Relaxation of a shock in a biased exclusion process with up to 3 particles a site

A particle hops from a site with a to a neighbour with b at rate u(a)v(b) times 25/26 to the right and 1/26 to the left, where u(1…3) = 2, 1, 1 and v(0…2) = 2, 1, 2. Detailed balance makes minus the generator similar to a symmetric H = Σhᵢ on the infinite chain. Bound Δ, the infimum of its positive spectrum over finite changes to the empty chain, the full chain and the kink that is empty on the left and full on the right.

All bounds are rounded outwards (lower ones down, upper ones up). The percentage width comes from the printed bounds, as does the percentage after “at least”, which is rounded down.

By occupations, minus the generator has these nonzero blocks on one bond:
01 10: [[2,−2], [−50,50]]/13, eigenvalues 0, 4
02 11 20: [[1,−1,0], [−25,26,−1], [0,−25,25]]/13, eigenvalues 0, 21/13, 31/13
03 12 21 30: [[2,−2,0,0], [−100,101,−1,0], [0,−25,29,−4], [0,0,−50,50]]/26, characteristic polynomial x(169x³ − 1183x² + 2341x − 1227), eigenvalues 0, 0.833, 2.19, 3.97
13 22 31: [[1,−1,0], [−50,52,−2], [0,−25,25]]/26, characteristic polynomial x(676x² − 2028x + 1277), eigenvalues 0, (39 − 2√61)/26, (39 + 2√61)/26
23 32: [[1,−1], [−25,25]]/13, eigenvalues 0, 2
The largest eigenvalue of any block is at most 4. The slowest blocks on two bonds are
002 011 020 101 110 200: [[1,−1,0,0,0,0], [−25,28,−1,−2,0,0], [0,−25,26,0,−1,0], [0,−50,0,52,−2,0], [0,0,−25,−50,76,−1], [0,0,0,0,−25,25]]/13, eigenvalues 0, 1.57, 1.89, 2.32, 4.01, …
3 particles: eigenvalues 0, 0.852, 1.70, 1.95, 2.20, …
4 particles: eigenvalues 0, 0.899, 1.59, 1.84, 1.93, …
5 particles: eigenvalues 0, 0.943, 1.58, 1.69, 1.82, …
6 particles: eigenvalues 0, 0.835, 0.938, 1.73, 1.86, …
133 223 232 313 322 331: [[1,−1,0,0,0,0], [−50,54,−2,−2,0,0], [0,−50,52,0,−2,0], [0,−25,0,26,−1,0], [0,0,−50,−50,102,−2], [0,0,0,0,−25,25]]/26, characteristic polynomial x(169x² − 845x + 651)(676x³ − 3380x² + 5233x − 2454), eigenvalues 0, 0.887, (65 − √1621)/26, 1.69, 2.43, …
233 323 332: [[1,−1,0], [−25,26,−1], [0,−25,25]]/13, eigenvalues 0, 21/13, 31/13

Upper bounds. A lone particle or hole has the band w(1 − (5/13)cos k), with w = 4 or 2, so Δ ≤ 16/13. A kink's sector has exactly one zero mode, so by min–max the second level of any truncation is at least Δ. The configurations …0033…, …001233…, …0010233…, …002133…, …0013233… give [[2,−2,0,0,0], [−100,107,−4,−1,−2], [0,−100,108,0,0], [0,−25,0,32,0], [0,−50,0,0,57]]/26, whose lowest level is about 0.000569 and whose second is at most 1.22. A droplet, a few particles in the empty chain or holes in the full one, has no zero mode, so its first level counts. It is taken up to translation, at k = 0. Keeping more and more configurations:
sector of | configurations kept | Δ ≤ | seconds, including any abandoned larger truncations
…0033… | 5, 22, 198 | 1.22, 0.8604, 0.852255 | 0.6
…00133… | 7, 27, 232 | 1.01, 0.899, 0.886 | 0.8
…00233… | 7, 27, 232 | 1.66, 0.974, 0.919 | 0.7
…00200… | 3, 5, 9, 15, 31 | 1.85, 1.85, 1.85, 1.85, 1.85 | 0.04
…00300… | 6, 15, 45, 120, 496 | 1.82, 1.82, 1.82, 1.82, 1.82 | 1
…003100… | 10, 31, 122, 441 | 2.03, 1.88, 1.88, 1.88 | 1
…33133… | 3, 5, 9, 15, 31 | 0.899, 0.898, 0.898, 0.898, 0.898 | 0.05
…33033… | 6, 15, 45, 120, 496 | 1.65, 1.64, 1.64, 1.64, 1.64 | 1
…330233… | 10, 31, 122, 441 | 1.80, 1.79, 1.79, 1.79 | 1

Lower bounds. Let εₘ be the least nonzero level of m consecutive terms with open ends. Terms more than 1 apart commute, so their products are ≥ 0, and ‖h‖ ≤ 4. Squaring the block and adding its translates, as Knabe did, then gives Δ ≥ (mεₘ − 4)/(m − 1). Gosset and Mozgunov's weights j(m + 1 − j) on the terms give (35/32)(ε₅ − 4/7) at m = 5. More flexibly, a semidefinite program makes Σᵢⱼhᵢhⱼ/(m − |i − j|) − γΣhᵢ/m + Y⊗1 − 1⊗Y ≥ 0 on the block, where Y acts on the excited states of m − 1 terms, within each class of strings that they connect. Over all translates Y cancels and only distant products are missing, so H² ≥ γH and Δ ≥ γ.
m | largest matrix | εₘ ≥ | particles in it | Knabe | Gosset–Mozgunov | unknowns in Y | γ | seconds
2 | 12 | 0.8350 | 6 | none | none | 14 | 0.829 | 0.05
3 | 44 | 0.8351 | 9 | none | none | 258 | 0.85140 | 0.2
4 | 155 | 0.8351 | 12 | none | 0.0417 | 3918 | 0.852167 | 18
5 | 580 | 0.8351 | 15 | 0.0438 | 0.288 | – | not run | 1

What mattered at m = 3. Each version of that inequality is limited by a worst block state (uncertified), whose products at distance 0, 1, … add up to about the best γ, in units of its energy. With Y = 0 it has 72, 23, 5% of its energy on successive terms, whereas Y forces equal shares.
version | % of its energy in the leading parts of h, by particles n on the bond | products by distance | γ
Y = 0 | n = 3: 70, n = 4: 28, n = 5: 2 | 0.931, −0.128, 0.0001 | 0.803
no products beyond distance 1 | n = 3: 85, n = 4: 10, n = 2: 4, n = 5: 1, the rest: <1 | 0.931, −0.080 | 0.8504
full | n = 3: 85, n = 4: 10, n = 2: 4, n = 5: 1, the rest: <1 | 0.930, −0.079, 0.0003 | 0.85140

So 0.852167 ≤ Δ ≤ 0.852255, a width of 0.010% of the upper bound. The sector of …0033… therefore has a level at least 30% below the lone particle's and hole's bands.